How strongly is ²³Na–⁸⁴Kr bound?

Let ρ = r/(5.2 Å) > 0 be the scaled separation in ²³Na–⁸⁴Kr, and u = 1/ρ. At rotational quantum number J, in cm⁻¹,

H = −B d²/dρ² + BJ(J + 1)u² + V, B = 0.03454, V = −127.8u⁶ + 66.9u⁸ + 15.2u¹⁰.

B belongs to the reduced mass 18.05 daltons. V was fitted to counterpoise-corrected CCSD(T) energies in a diffuse triple-zeta basis from 4.2 to 11.6 Å (rms error 6% of the depth), so its coefficients are not the true long-range constants. The rounded numbers define H, whose continuum starts at 0.

Bound the lowest energy E at J = 0, and find the highest J at which H has a negative eigenvalue. All claims are about this model, not about experiment.

Bounds, including the tabulated min U and any figure marked "at least" or "at most", are rounded outwards (lower ones down, upper ones up). The percentages below come from the printed numbers.

V is lowest at u = 1.0456 (r = 4.973 Å), so E ≥ −47.686. The harmonic quantum there is 13.68. For any W(u), H = B(−d/dρ + W)(d/dρ + W) + U at J = 0, with U = V − 0.03454(W² + u² dW/du), so E ≥ min U. The wall 15.2u¹⁰ keeps U bounded below only if W has degree at most 5, with a top coefficient of at most 21.0 in size. With a constant and one power, the bounds and their slack (the distance to the best upper bound below, −41.12472) are:

W | min U | slack/zero-point energy (6.56)
36 − 35u | −46.4 | 80%
36 − 34u² | −45.1 | 61%
35.5 − 33u³ | −43.8 | 41%
35 − 31u⁴ | −42.5 | 21%
25 − 20.9u⁵ | −43.2 | 32%

The best of these has U ≈ −42.312 + 74.952u⁴ + 4.283u⁵ − 127.800u⁶ + 33.707u⁸ + 15.200u¹⁰, with minima −42.31 at u = 0 and −42.50 at u = 1.04. Each row below adds the power for which the search found the highest bound (the time is for its last solution alone):

added | W | min U | slack | time
u³ | 30.3993 + 49.6396u³ − 75.4884u⁴ | −41.1306 | 0.090% | 200 ms
u⁵ | 33.16443 + 24.68666u³ − 39.25761u⁴ − 14.04145u⁵ | −41.12504 | 0.0049% | 300 ms

From above, ρ^178 exp(−182ρ) has ⟨uⁿ⟩ = 364ⁿ(356 − n)!/356!. Its kinetic energy is 3.2228 and ⟨V⟩ = −152.3467 + 86.5043 + 21.5650, so E ≤ −41.054. With the same exponential, Ritz's method gives −41.1233 with ρ^177 to ρ^180 and −41.12472 with ρ^175 to ρ^184. The dissociation energy of ²³Na–⁸⁴Kr thus lies in [41.12472, 41.12504] cm⁻¹, at least 86.2% of the well's depth. The harmonic level, min V plus half the quantum or −40.846, is too high by at least 0.27.

Rotation unbinds the pair once 0.03454J(J + 1) + U/u² ≥ 0 everywhere. With W = 0, V/u² ≥ −45.754, which rules out J ≥ 36. With W = 34.4u − 37u⁴,

U/u² ≈ −42.0614 + 93.0369u³ − 127.8000u⁴ + 19.6147u⁶ + 15.2000u⁸ ≥ −42.0691,

and 0.03454·35·36 = 43.5204 rules out J ≥ 35. At J = 34, 60 powers of ρ give an energy of at most −0.169. So the last bound rotational level of ²³Na–⁸⁴Kr has J = 34.

Gaps and ratios use the printed bounds unless stated. Intermediate decimals and uncertified values are each rounded from full precision, but the harmonic level uses the printed min V and quantum. The final lower bound is that of the W with 4 adjustable terms.